A quantum dot of 20 unit cubes in three layers

Layer 1:
· · · · ·
A · · · ·
B · C · ·
· · D · ·

Layer 2:
· E F · ·
G H I J K
L M N · ·
O P Q · ·

Layer 3:
· · · · ·
· R S T ·
· · · · ·
· · · · ·

Layers are stacked along z, with x to the right and y up the page. Bound the lowest eigenvalue λ of the continuum −∇² in the union of A to T, with ψ = 0 on its surface. Where is the coarse lower bound's slack?

Bounds are rounded outwards (lower ones down, upper ones up). Gaps come from the printed bounds.

Enlarging the dot lowers λ, so the enclosing 5×4×3 box gives λ ≥ π²(1/25 + 1/16 + 1/9) ≥ 2.108. The ball of the same volume 20, with a radius just under 1.6839, lies lower too (Faber–Krahn), so λ ≥ π²/1.6839² ≥ 3.480. Along a wall-to-wall chord of length ℓ, the kinetic energy is at least π²/ℓ² per unit probability. Summed over the axis-parallel chords through a point, 1/ℓ² is 1/25 + 1/16 + 1/4 = 141/400 in H and I; 1/25 + 1/9 + 1/4 = 361/900 in G; 1/16 + 1/9 + 1/4 = 61/144 in N and Q; 1/9 + 1/9 + 1/4 = 17/36 in L; 1/16 + 1/9 + 1 = 169/144 in M and P; 1/9 + 1/9 + 1 = 11/9 in O; and no less in A, B, C, D, E, F, J, K, R, S and T. So λ ≥ 141π²/400 ≥ 3.479.

A plane section, which costs at least its own lowest level (certified separately), can replace two of the chords. Each cube then pays for its section and for the chord normal to it.

normal | sections and their lower bounds | a cheapest cube | λ ≥
x | CDFINQS 4.65; ABGLO 4.69; EHMPR 8.03; JT 12.33; K 19.73 | I: 4.65 + π²/25 | 5.04
y | AGHIJKRST 3.42; BCLMN 8.98; DOPQ 9.35; EF 12.33 | H: 3.42 + π²/16 | 4.03
z | EFGHIJKLMNOPQ 1.88; RST 10.96; AB, CD 12.33 | G: 1.88 + π²/4 | 4.34

The inscribed 3×3×1 box GHILMNOPQ gives λ ≤ 11π²/9 ≤ 12.07. A better trial state mixes the normalized ground states of four boxes, each extended by zero: u₁ on GHILMNOPQ (3×3×1, level 12.07), u₂ on EFHIMNPQ (2×4×1, level 12.96), u₃ on HIJRST (3×1×2, level 13.44) and u₄ on CDNQ (1×2×2, level 14.81). Where they overlap, (∫uᵢuⱼ, ∫∇uᵢ·∇uⱼ) is (0.722, 8.37) for u₁u₂; (0.130, 0.481) for u₁u₃; (0.174, 0.812) for u₁u₄; (0.281, 1.18) for u₂u₃; (0.216, 1.21) for u₂u₄. These are rounded to the safe side, and ψ = 8u₁ + 10u₂ + 10u₃ + 5u₄ has ∫ψ² ≥ 517.04 and ∫|∇ψ|² ≤ 5620.85, so λ ≤ 10.88.

Hersch's method gives each shared face its own number p, and adds p∫ψ² over that face to the energy on one side and −p∫ψ² on the other, which changes nothing in total. Each cube then separates into intervals with these Robin coefficients at their ends (∞ at walls), and λ is at least the lowest cube's level. The table gives each interval's two coefficients and its ground state, with rounded constants and coordinates measured within the cube, and adds up the exact levels, each rounded down.

cube | x ends: ground state | y | z | level ≥
A | (∞, ∞): sin(πx) | (0.1, ∞): sin(1.63(1−y)) | (∞, −2.1): sinh(2.03z) | 9.86 + 2.66 − 4.12 = 8.40
B | (∞, ∞): sin(πx) | (∞, −0.1): sin(1.50y) | (∞, −2): sinh(1.92z) | 9.86 + 2.26 − 3.67 = 8.45
C | (∞, ∞): sin(πx) | (1.3, ∞): sin(2.12(1−y)) | (∞, −2.5): sinh(2.46z) | 9.86 + 4.49 − 6.08 = 8.27
D | (∞, ∞): sin(πx) | (∞, −1.3): sinh(0.978y) | (∞, −1.1): sinh(0.553z) | 9.86 − 0.96 − 0.31 = 8.59
E | (∞, 0.1): sin(1.63x) | (−2.1, ∞): sinh(2.03(1−y)) | (∞, ∞): sin(πz) | 2.66 − 4.12 + 9.86 = 8.40
F | (−0.1, ∞): sin(1.50(1−x)) | (−2, ∞): sinh(1.92(1−y)) | (∞, ∞): sin(πz) | 2.26 − 3.67 + 9.86 = 8.45
G | (∞, −1): x | (0.4, ∞): sin(1.79(1−y)) | (2.1, ∞): sin(2.31(1−z)) | 3.20 + 5.33 = 8.53
H | (1, 0): cos(0.860(1−x)) | (0.9, 2.1): cos(1.49y − 0.54) | (∞, 2.1): sin(2.31z) | 0.74 + 2.23 + 5.33 = 8.30
I | (0, 2.3): cos(1.12x) | (0.9, 2): cos(1.48y − 0.55) | (∞, 1.7): sin(2.22z) | 1.25 + 2.19 + 4.94 = 8.38
J | (−2.3, 3.3): sinh(2.29(1−x) + 0.86) | (∞, ∞): sin(πy) | (∞, 0.9): sin(1.99z) | −5.26 + 9.86 + 3.97 = 8.57
K | (−3.3, ∞): sinh(3.29(1−x)) | (∞, ∞): sin(πy) | (∞, ∞): sin(πz) | −10.83 + 9.86 + 9.86 = 8.89
L | (∞, 0.1): sin(1.63x) | (1.9, −0.4): sin(0.698y + 0.35) | (2, ∞): sin(2.29(1−z)) | 2.66 + 0.48 + 5.23 = 8.37
M | (−0.1, −0.6): cosh(0.907x − 0.11) | (1.2, −0.9): sinh(0.844y + 0.87) | (∞, ∞): sin(πz) | −0.83 − 0.72 + 9.86 = 8.31
N | (0.6, ∞): sin(1.88(1−x)) | (0.9, −0.9): exp(0.9y) | (2.5, ∞): sin(2.38(1−z)) | 3.53 − 0.81 + 5.66 = 8.38
O | (∞, −0.2): sin(1.43x) | (∞, −1.9): sinh(1.80y) | (∞, ∞): sin(πz) | 2.05 − 3.24 + 9.86 = 8.67
P | (0.2, −0.8): cosh(0.968x + 0.21) | (∞, −1.2): sinh(0.790y) | (∞, ∞): sin(πz) | −0.94 − 0.63 + 9.86 = 8.29
Q | (0.8, ∞): sin(1.96(1−x)) | (∞, −0.9): sin(0.542y) | (1.1, ∞): sin(2.06(1−z)) | 3.83 + 0.29 + 4.24 = 8.36
R | (∞, 0.1): sin(1.63x) | (∞, ∞): sin(πy) | (−2.1, ∞): sinh(2.03(1−z)) | 2.66 + 9.86 − 4.12 = 8.40
S | (−0.1, 1.5): sin(0.914(1−x) + 0.55) | (∞, ∞): sin(πy) | (−1.7, ∞): sinh(1.55(1−z)) | 0.83 + 9.86 − 2.42 = 8.27
T | (−1.5, ∞): sinh(1.29(1−x)) | (∞, ∞): sin(πy) | (−0.9, ∞): sin(0.542(1−z)) | −1.66 + 9.86 + 0.29 = 8.49

Hence λ ≥ 8.27, set by C and S, which beats the planes' 5.04. Subdividing tightens this. Each row below uses the optimal p on its grid for the lower bound, and Rayleigh–Ritz with piecewise triquadratic functions for the upper one. Graded parts grow as 1:3:5 from both ends.

parts per side | numbers p | functions | lower | upper | gap/upper | time
1 | 28 | 57 | 8.37 | 9.73 | 14% | 20 ms
2 equal | 352 | 819 | 8.69 | 9.55 | 9.0% | 90 ms
4 equal | 3328 | 8295 | 9.04 | 9.46 | 4.4% | 1.1 s
4 graded | 3328 | 8295 | 9.15 | 9.43 | 3.0% | 0.7 s
6 graded | 11808 | 30107 | 9.27 | 9.42 | 1.6% | 9.7 s

With undivided cubes, the best p makes all 20 levels equal, and their Lagrange multipliers act as probabilities. On the best trial state the 20 inequalities have a total slack of 9.42 − 8.37 ≈ 1.1. The shares, uncertified, are:

cube | multiplier | trial probability | slack
H | 25.7% | 27.0% | 29.4%
I | 22.4% | 25.4% | 26.7%
M | 10.3% | 10.5% | 3.2%
N | 9.5% | 8.7% | 16.0%
S | 6.1% | 5.7% | 1.9%
R | 4.9% | 4.3% | 2.9%
L | 4.2% | 3.7% | 4.5%
G | 4.4% | 3.4% | 6.5%
F | 2.2% | 2.4% | 1.9%
E | 2.3% | 2.4% | 1.6%
Q | 1.2% | 1.3% | 1.5%
J | 1.3% | 1.3% | 0.6%
P | 0.9% | 1.2% | 0.2%
C | 1.4% | 0.7% | 1.6%
T | 0.6% | 0.6% | <0.1%
B | 0.9% | 0.4% | 0.6%
A | 0.9% | 0.4% | 0.5%
the other three together | 0.8% | 0.6% | 0.4%